Diffusion coefficient of an exclusion process with neighbour-dependent hopping

Each site of an infinite chain is empty (0) or holds a particle (1). Strings of adjacent sites change at these rates:
0100 ⇌ 0010: 2 both ways
0101 ⇌ 0011: 4 both ways
1100 ⇌ 1010: 10 both ways
1101 ⇌ 1011: 1 both ways
In equilibrium the sites are independent, and 0, 1 have probabilities 1/4, 3/4. Particles are conserved, so there is no gap: if nothing else is conserved, hydrodynamics predicts that a wave of small wave number k relaxes at the rate Dk². Bound the Green–Kubo coefficient D.

Bounds are rounded outwards (lower ones down, upper ones up). Percentages come from the printed bounds, and the one after “at least” is rounded down.

The density is 3/4, and the particle number's variance per site is χ = 3/16. By the Varadhan–Spohn formula, Dχ is the infimum of ΣPc(d + δG)². The sum is over the forward moves, of probability P, rate c and particle displacement d, and δG is the change in any weighted count G of local patterns. G = 0 gives Dχ ≤ (3/256)(2) + (9/256)(4) + (9/256)(10) + (27/256) = 159/256, so D ≤ 53/16.

Upper bounds. Let N count a pattern, with * for any site. Scaling one count optimally removes b²/A, where b = ΣPc·d·δG and A = ΣPc·δG². For G = N(11), the flux Pc splits by (d, δG) as (1, −1): 45/128, (1, 0): 33/256, (1, 1): 9/64. The best distinct gains from a pattern of up to 4 sites that contains no 0, alone or less its mirror image:
G | b | A | D ≤
N(11) | −27/128 | 63/128 | 2.831
N(1*1) | 27/128 | 1485/2048 | 2.986
N(111) | −81/512 | 837/2048 | 2.986
N(11*1) | 297/4096 | 1485/8192 | 3.158
N(1111) | −243/2048 | 0.3288 | 3.085
N(1*11) − N(11*1) | −297/2048 | 0.2744 | 2.904
Together, N(11) and N(1*11) − N(11*1) have A = [[16128,2592], [2592,8991]]/32768 and b = (−27/128, −297/2048). The weights −A⁻¹b = (89/247, 0.425) remove b·A⁻¹b, and give D ≤ 2.579.

Lower bounds. Take other reversible rates a, of either sign, on the same moves, such that forward minus backward rates in a window equal h(window less its last site) − h(window less its first). Then ΣPa·δG = 0 for every G, and Cauchy–Schwarz gives Dχ ≥ (ΣPad)²/Σ(Pa²/c).
With each rule padded to 4 sites, take a = 8 for 0100→0010, 5 for 0101→0011, 5 for 1100→1010, 2 for 1101→1011. Then h = 8[*1*] − 3[*11] + 3[1*1] − 3[11*], where brackets test a pattern. So Dχ ≥ (21/32)²/(1131/1024), and D ≥ 784/377.
With each rule padded to 6 sites, take a = 8 for 001001→000101, 8 for 101000→100100, 16 for 101001→100101, 7 for 001010→000110, 6 for 001011→000111, 15 for 101010→100110, 14 for 101011→100111, 7 for 011000→010100, 15 for 011001→010101, 6 for 111000→110100, 14 for 111001→110101, 5 for 011010→010110, 4 for 011011→010111, 4 for 111010→110110, 3 for 111011→110111, and otherwise 0. Then h = 8[**1*1] + 7[**11*] − 9[**111] − 8[*1**1] + [*1*1*] + 9[*1*11] + 7[*11**] − 9[*111*] − 8[1**1*] + 8[1*1**] + 9[11*1*] − 9[111**]. So Dχ ≥ (351/256)²/(4.3124), and D ≥ 2.324.

Optimizing over all patterns, or all such rates, within a window:
sites | independent choices of a | D ≥ | D ≤ | seconds
2 | – | – | 2.831 | <0.01
3 | – | – | 2.831 | <0.01
4 | 2 | 2.080 | 2.554 | <0.01
5 | – | – | 2.552 | 0.01
6 | 4 | 2.325 | 2.5416 | 0.04
7 | – | – | 2.5405 | 0.2
8 | 10 | 2.517 | 2.5394 | 0.8
10 | 32 | 2.5323 | – | 2

So 2.5323 ≤ D ≤ 2.5394, a width of 0.28% of the upper bound. The uncorrelated estimate G = 0 is too high by at least 30%. With the same rates at other densities (a on 8 sites, G on 7):
density | bound from G = 0 | D ≥ | D ≤
1/4 | 3.813 | 3.003 | 3.032
1/2 | 4.250 | 3.034 | 3.094
9/10 | 2.090 | 1.787 | 1.791
27/28 | 1.415 | 1.315 | 1.316